An acceptor in a spherical valence band without spin–orbit coupling under uniaxial strain

The Luttinger parameters are γ₁ = 1 and γ₂ = γ₃ = 0.1. With spin-1 matrices J, in effective atomic units, H = 0.7p² − 0.3(p·J)² + 0.25J_z² − 1/r. Enclose E, the lowest level with F_z = L_z + J_z = 1 and even parity, in the 3D continuum.

Bounds are rounded outwards (lower ones down, upper ones up). Gaps and percentages come from the printed numbers.

The bands' inverse masses are 0.8 and 1.4. At p = 0 the states J_z = 1, 0, −1 have energies 0.25, 0 and 0.25, so the lowest edge is E₀ = 0. The kinetic energy is ½p·Gp for a 9×9 matrix G, whose symmetric choice has eigenvalues 0.5 (×3), 1.1 (×5) and 2. The momenta commute, so 0.3iε_abc J_c can be added to G_ab for free, which makes them 0.8 (×8) and 2.6.

The kinetic energy is at least 0.4p², and the sector's lowest Coulomb level has n = 1, so E ≥ −1/(2·0.8·1²) ≥ −0.6250. From above, the trial function e^(−λr) with nℓ, m, spin = 1s, 0, 1 has ⟨H⟩ = 0.5λ² − λ + 0.25, and λ = 1 gives E ≤ −0.25.

To prove E ≥ ε, show that H − ε has no negative eigenvalue. For a share t of the kinetic energy, write H − ε = [t(p² + λ²)/2 − 1/r] + W. The bracket is diagonal in the Sturmians, which are Coulomb functions with the common exponent λ and ⟨1/r⟩ = 1. Its entries are tλn − 1, with n = radial nodes + ℓ + 1, so only the first few are negative. W is a sum of squares ‖Xψ‖². Projecting each Xψ on a few Sturmians can only lower it, and leaves a finite matrix (Bazley–Fox).

Take t = 0.79, λ = 1.2 and ε = −0.5689, so that W = ½p·(G − 0.79)p + diag(0.2501, 0.0001, 0.2501). Drop the last term, which is positive. Let c₁ to c₁₀ be ψ's coefficients on (nℓ, m, spin) = (1s, 0, 1), (2s, 0, 1), (3s, 0, 1), (3d, 2, −1), (3d, 1, 0), (3d, 0, 1), (4s, 0, 1), (4d, 2, −1), (4d, 1, 0), (4d, 0, 1). The bracket is nonnegative on all others, and on these it gives
  −0.052c₁² + 0.896c₂² + 1.844c₃² + 1.844c₄² + 1.844c₅² + 1.844c₆² + 2.792c₇² + 2.792c₈² + 2.792c₉² + 2.792c₁₀².
Projected on n ≤ 3, the term in p·(G − t)p adds
  0.1134(c₁ + (√2/3)c₂ − (√3/3)c₃ + (40/21)c₄ − (20√2/21)c₅ + (20√6/63)c₆ − (1/3)c₇ + (20√6/63)c₈ − (20√3/63)c₉ + (20/63)c₁₀)²
  + 0.1260(c₂ − (√2/2)c₇ + (20√3/21)c₈ − (10√6/21)c₉ + (10√2/21)c₁₀)²
  + 0.02777(c₄ − (10√2/27)c₅ + (10√6/81)c₆ + (√6/6)c₈ − (10√3/81)c₉ + (10/81)c₁₀)²
  + 0.009867(c₅ − (10√3/111)c₆ + (√6/6)c₉ − (5√2/111)c₁₀)²
  + 0.007849(c₆ + (√6/6)c₁₀)²
  + 0.02314(c₈ − (10√2/27)c₉ + (10√6/81)c₁₀)²
  + 0.008222(c₉ − (10√3/111)c₁₀)²
  + 0.006541(c₁₀)².
The sum has the diagonal 0.0614, 1.05, 1.88, 2.28, 2.07, 1.92, 2.87, 3.23, 3.02, 2.87. Eliminating c₁₀ down to c₁ gives the pivots 2.87, 3.01, 3.19, 2.85, 1.92, 2.05, 2.21, 1.87, 1.01, 0.027. With no negative pivots, E ≥ −0.5689.

Now every square is projected on n ≤ N + 1 and ℓ ≤ max ℓ + 1. The upper bound is Rayleigh–Ritz's on n ≤ N, with its own λ, and both are checked in interval arithmetic.
N | max ℓ | functions | λ | t | lower | upper | gap/binding | seconds, given λ
1 | 0 | 1 | 0.9 | 0.79 | −0.328 | −0.250 | 0.27 | 0.09
2 | 1 | 2 | 0.85 | 0.79 | −0.306 | −0.250 | 0.20 | 0.1
3 | 2 | 6 | 0.85 | 0.79 | −0.2949 | −0.2829 | 0.042 | 0.1
5 | 4 | 17 | 0.85 | 0.79 | −0.2885 | −0.28457 | 0.014 | 0.1
7 | 5 | 31 | 0.85 | 0.79 | −0.2867 | −0.28489 | 0.0064 | 0.2
10 | 6 | 64 | 0.85 | 0.79 | −0.28568 | −0.284970 | 0.0025 | 0.2
14 | 7 | 104 | 0.85 | 0.78 | −0.28532 | −0.284994 | 0.0011 | 0.2
20 | 8 | 200 | 0.85 | 0.78 | −0.28513 | −0.284999 | 4.6e-4 | 0.4
28 | 10 | 358 | 0.85 | 0.78 | −0.285049 | −0.285000 | 1.7e-4 | 0.8
40 | 13 | 634 | 0.85 | 0.78 | −0.285019 | −0.285000 | 6.7e-5 | 2
The binding energy obeys 0.285000 ≤ −E ≤ 0.285019, and relative gaps use its lower end. The earlier lower bounds fall short of the best upper one by 119% (heaviest mass) and 99.6% (the worked projection).

Keeping only the lowest angular momenta, at N = 20 and the same λ, with t searched afresh:
max ℓ | its weight in ψ at N = 40 (uncertified) | lower | upper
0 | 0.9665 | −0.2916 | −0.249
2 | 0.0334 | −0.28513 | −0.284973
4 | 3.3e-5 | −0.28513 | −0.284999
6 | 2.7e-8 | −0.28513 | −0.284999

The best Ritz function's moments (uncertified), with the first trial's in brackets, are ⟨1/r⟩ ≈ 1.06 (1.00), ⟨r⟩ ≈ 1.43 (1.50), ⟨p²⟩ ≈ 1.20 (1.00), ⟨J_z⟩ ≈ 0.955 (1.00) and ⟨J_z²⟩ ≈ 0.983 (1.00).

Varying the coefficient of J_z²:
coefficient of J_z² | binding at least | at most
0 | 0.53223 | 0.53226
0.125 | 0.40834 | 0.40838
0.25 | 0.28500 | 0.28502
0.5 | 0.05954 | 0.05971
1 | 0.05420 | 0.05421

The sector's lowest level of H + gJ_z² is concave in g, and its slope is the mean ⟨J_z²⟩. So the chords between lower bounds at ±g and E ≤ −0.285000 enclose that mean.
g | lower at g | lower at −g | mean ≥ | ≤
0.07 | −0.216462 | −0.353999 | 0.9791 | 0.9857
0.007 | −0.278141 | −0.291902 | 0.9798 | 0.9860
0.0008 | −0.284232 | −0.285804 | 0.960 | 1.005